A particle in a polyomino of 15 squares

· A B C ·
D E F G ·
H I J K L
· M N O ·

A to O are unit squares. Bound the lowest eigenvalue λ of the continuum −∇² in the lettered region, with ψ = 0 on its walls. How is the kinetic energy shared between the directions?

Bounds, including the ranges in percent, are rounded outwards (lower ones down, upper ones up). Gaps and those ranges come from the printed bounds.

Enlarging the region lowers λ, so the enclosing 5×4 box gives λ ≥ π²(1/25 + 1/16) ≥ 1.011. Rounding it into a disc of the same area 15 also lowers it (Faber–Krahn), so λ ≥ 2.4048²π/15 ≥ 1.211. Along a wall-to-wall chord of length ℓ, the kinetic energy is at least π²/ℓ² per unit probability. Summed over the axis-parallel chords through a point, 1/ℓ² is 1/25 + 1/16 = 41/400 in I, J and K; 1/16 + 1/16 = 1/8 in E, F and G; 1/16 + 1/9 = 25/144 in A, B, C, M, N and O; 1/25 + 1/4 = 29/100 in H; 1/16 + 1/4 = 5/16 in D; 1/25 + 1 = 26/25 in L. So λ ≥ 41π²/400 ≥ 1.011.

The inscribed 3×4 rectangle ABCEFGIJKMNO gives λ ≤ 25π²/144 ≤ 1.714. A better trial state mixes the normalized ground states of two rectangles, each extended by zero: u₁ on ABCEFGIJKMNO (3×4, level 1.714) and u₂ on DEFGHIJK (4×2, level 3.085). Where they overlap, (∫uᵢuⱼ, ∫∇uᵢ·∇uⱼ) is (0.756, 0.934) for u₁u₂. These are rounded to the safe side, and ψ = 5u₁ + u₂ has ∫ψ² ≥ 33.56 and ∫|∇ψ|² ≤ 55.275, so λ ≤ 1.648.

Hersch's method gives each shared edge its own number p, and adds p∫ψ² over that edge to the energy on one side and −p∫ψ² on the other, which changes nothing in total. Each square then separates into intervals with these Robin coefficients at their ends (∞ at walls), and λ is at least the lowest square's level. The table gives each interval's two coefficients and its ground state, with rounded constants and coordinates measured within the square, and adds up the exact levels, each rounded down.

square | x ends: ground state | y ends: ground state | level ≥
A | (∞, −0.25): sin(1.39x) | (−1.18, ∞): sinh(0.748(1−y)) | 1.941 − 0.560 = 1.381
B | (0.25, 0.7): cos(0.918x − 0.27) | (−0.81, ∞): sin(0.741(1−y)) | 0.842 + 0.548 = 1.390
C | (−0.7, ∞): sin(0.921(1−x)) | (−0.81, ∞): sin(0.741(1−y)) | 0.847 + 0.548 = 1.395
D | (∞, −1.33): sinh(1.03x) | (−0.01, ∞): sin(1.56(1−y)) | −1.058 + 2.447 = 1.389
E | (1.33, −0.25): sin(0.738x + 0.51) | (0, 1.18): cos(0.913y) | 0.544 + 0.832 = 1.376
F | (0.25, 0.61): cos(0.882x − 0.28) | (−0.02, 0.81): cos(0.779y + 0.026) | 0.777 + 0.607 = 1.384
G | (−0.61, ∞): sin(1.04(1−x)) | (−0.25, 0.81): cos(0.548y + 0.43) | 1.082 + 0.300 = 1.382
H | (∞, −1.34): sinh(1.05x) | (∞, 0.01): sin(1.58y) | −1.093 + 2.487 = 1.394
I | (1.34, −0.25): sin(0.740x + 0.50) | (1.17, 0): cos(0.910(1−y)) | 0.548 + 0.827 = 1.375
J | (0.25, 0.58): cos(0.869x − 0.28) | (0.76, 0.02): cos(0.791y − 0.77) | 0.754 + 0.625 = 1.379
K | (−0.58, 2.93): sin(0.601(1−x) + 0.20) | (0.98, 0.25): cos(1.01y − 0.77) | 0.360 + 1.023 = 1.383
L | (−2.93, ∞): sinh(2.91(1−x)) | (∞, ∞): sin(πy) | −8.485 + 9.869 = 1.384
M | (∞, −0.26): sin(1.39x) | (∞, −1.17): sinh(0.726y) | 1.918 − 0.528 = 1.390
N | (0.26, 0.51): cos(0.843x − 0.30) | (∞, −0.76): sin(0.828y) | 0.710 + 0.686 = 1.396
O | (−0.51, ∞): sin(1.15(1−x)) | (∞, −0.98): sin(0.244y) | 1.333 + 0.059 = 1.392

Hence λ ≥ 1.375, set by I. Subdividing tightens this. Each row below uses the optimal p on its grid for the lower bound, and Rayleigh–Ritz with piecewise biquadratic functions for the upper one. Graded parts grow as 1:3:5:… from both ends.

parts per side | numbers p | functions | lower | upper | gap/upper | time
1 | 21 | 43 | 1.382 | 1.458 | 5.2% | 20 ms
2 equal | 102 | 205 | 1.407 | 1.449 | 2.9% | 40 ms
4 equal | 444 | 889 | 1.425 | 1.446 | 1.5% | 60 ms
8 equal | 1848 | 3697 | 1.4349 | 1.4439 | 0.62% | 0.2 s
8 graded | 1848 | 3697 | 1.4386 | 1.4432 | 0.32% | 0.2 s
16 graded | 7536 | 15073 | 1.4416 | 1.4430 | 0.097% | 1.2 s

The certificate's 1.375 closes 71% of the gap between Faber–Krahn's 1.211 and the upper bound 1.4430.

Let T be the ground state's kinetic energy along the x axis. Multiplying that term by t is the same as dividing lengths along the axis by √t, and the new level is at most 1.4430 + (t − 1)T.

t | lower | upper | hence
0.25 | 0.85242 | 0.85297 | T ≤ 0.788
0.64 | 1.1708 | 1.1724 | T ≤ 0.757
0.81 | 1.3004 | 1.3023 | T ≤ 0.751
1.21 | 1.5918 | 1.5945 | T ≥ 0.708
1.44 | 1.7532 | 1.7563 | T ≥ 0.705
4 | 3.3929 | 3.4000 | T ≥ 0.649

With 1.4416 ≤ λ ≤ 1.4430, T is 49% to 53% of λ along x (the best trial state has 50.6%).